A correlation in the lattice gas with at most two particles to a bond on the CdSO₄ net

The infinite CdSO₄ net has sites A and B in each cell (x,y,z). The bonds are A–A(0,1,0), A–B, A–B(0,0,−1), B–B(1,0,0) and their translates, where a bare letter means cell 0. Each site holds n = 0 to 2 particles, and cᵢⱼ is 1 if nᵢ + nⱼ > 2 and otherwise 0. The Boltzmann weight has a factor (1 − cᵢⱼ) for each bond and 2^nᵢ for each site. Bound ⟨nᵢnⱼ⟩ on sites A and B(0,−1,0), averaged over the lattice's symmetries, in any periodic Gibbs state.

Bounds are rounded outwards (lower ones down, upper ones up), and the gaps between them come from the printed numbers.

Averaging over lattice symmetries keeps a state Gibbs. In a Gibbs state any finite set of free sites has Boltzmann probabilities given its boundary (the Dobrushin–Lanford–Ruelle equations), but the boundary's distribution is unknown. So any quantity's average lies between its least and greatest conditional mean, and terms that average to zero by symmetry may be added to it first. The tables give these conditional means, with one boundary state for each distinct row of means, and in each ⟨X⟩ is the wanted average. Boundary states that break an exclusion, or leave the free sites no allowed state, cannot occur and are left out.

Let site 0 = A be free, with the boundary 1 = A(0,1,0), 2 = A(0,−1,0), 3 = B, 4 = B(0,0,−1). Take X = (n₁n₃ + n₁n₄ + n₂n₃ + n₂n₄)/4, Y = n₀² and V = (n₁² + n₂²)/2. By symmetry ⟨Y⟩ = ⟨V⟩.
boundary | odds 0:1:2 | X | Y | V | X + (11/18)(Y − V)
0000 | 1:2:4 | 0 | 18/7 | 0 | 11/7
0001 | 1:2:0 | 0 | 2/3 | 0 | 0.407
0002 | 1:0:0 | 0 | 0 | 0 | 0
0100 | 1:2:0 | 0 | 2/3 | 1/2 | 0.102
0101 | 1:2:0 | 1/4 | 2/3 | 1/2 | 0.352
0102 | 1:0:0 | 1/2 | 0 | 1/2 | 0.194
0111 | 1:2:0 | 1/2 | 2/3 | 1/2 | 0.602
0112 | 1:0:0 | 3/4 | 0 | 1/2 | 0.444
0122 | 1:0:0 | 1 | 0 | 1/2 | 0.694
0200 | 1:0:0 | 0 | 0 | 2 | −1.222
0201 | 1:0:0 | 1/2 | 0 | 2 | −0.722
0202 | 1:0:0 | 1 | 0 | 2 | −0.222
0212 | 1:0:0 | 3/2 | 0 | 2 | 0.278
0222 | 1:0:0 | 2 | 0 | 2 | 0.778
1100 | 1:2:0 | 0 | 2/3 | 1 | −0.204
1101 | 1:2:0 | 1/2 | 2/3 | 1 | 0.296
1102 | 1:0:0 | 1 | 0 | 1 | 0.389
1111 | 1:2:0 | 1 | 2/3 | 1 | 0.796
1112 | 1:0:0 | 3/2 | 0 | 1 | 0.889
1122 | 1:0:0 | 2 | 0 | 1 | 1.389
1200 | 1:0:0 | 0 | 0 | 5/2 | −1.528
1201 | 1:0:0 | 3/4 | 0 | 5/2 | −0.778
1202 | 1:0:0 | 3/2 | 0 | 5/2 | −0.028
1212 | 1:0:0 | 9/4 | 0 | 5/2 | 0.722
1222 | 1:0:0 | 3 | 0 | 5/2 | 1.472
2200 | 1:0:0 | 0 | 0 | 4 | −2.444
2201 | 1:0:0 | 1 | 0 | 4 | −1.444
2202 | 1:0:0 | 2 | 0 | 4 | −0.444
2212 | 1:0:0 | 3 | 0 | 4 | 0.556
2222 | 1:0:0 | 4 | 0 | 4 | 1.556
X is least at 0000, 0001 and six other rows, so ⟨X⟩ ≥ 0. X + (11/18)(Y − V) is greatest at 0000, so ⟨X⟩ ≤ 11/7.

Using every such identity gives a linear program for the boundary states' probabilities. Each row below adds one set of free sites, which replaces any that it contains. Gaps are relative to |⟨nᵢnⱼ⟩|, which is 0.423 at the Monte Carlo estimate.
region added | unknowns | ⟨nᵢnⱼ⟩ ≥ | ⟨nᵢnⱼ⟩ ≤ | gap | time
each single site | 36 | 0.000 | 1.334 | 315% | 0.01 s
B(0,0,−1), A | 171 | 0.213 | 1.024 | 192% | 0.02 s
A, A(0,1,0) | 387 | 0.381 | 0.695 | 74% | 0.07 s
A, B, A(0,0,1) | 1,512 | 0.381 | 0.695 | 74% | 2 s

In row 2, the range is [0.000, 1.429] from one region and its own symmetries alone, [0.000, 1.038] with identities between single sites and [0.200, 1.024] with those between pairs. The largest shifts, in total variation, that each neighbour alone can cause in a site's distribution sum to as much as 4×6/7 ≈ 3.43, so Dobrushin's criterion does not apply. With the weight 2^(nᵢ) changed to w^(nᵢ), row 2 gives [0.160, 0.668] at w = 5/4, [0.181, 0.807] at w = 3/2, [0.171, 1.305] at w = 3 and [0.064, 1.574] at w = 5.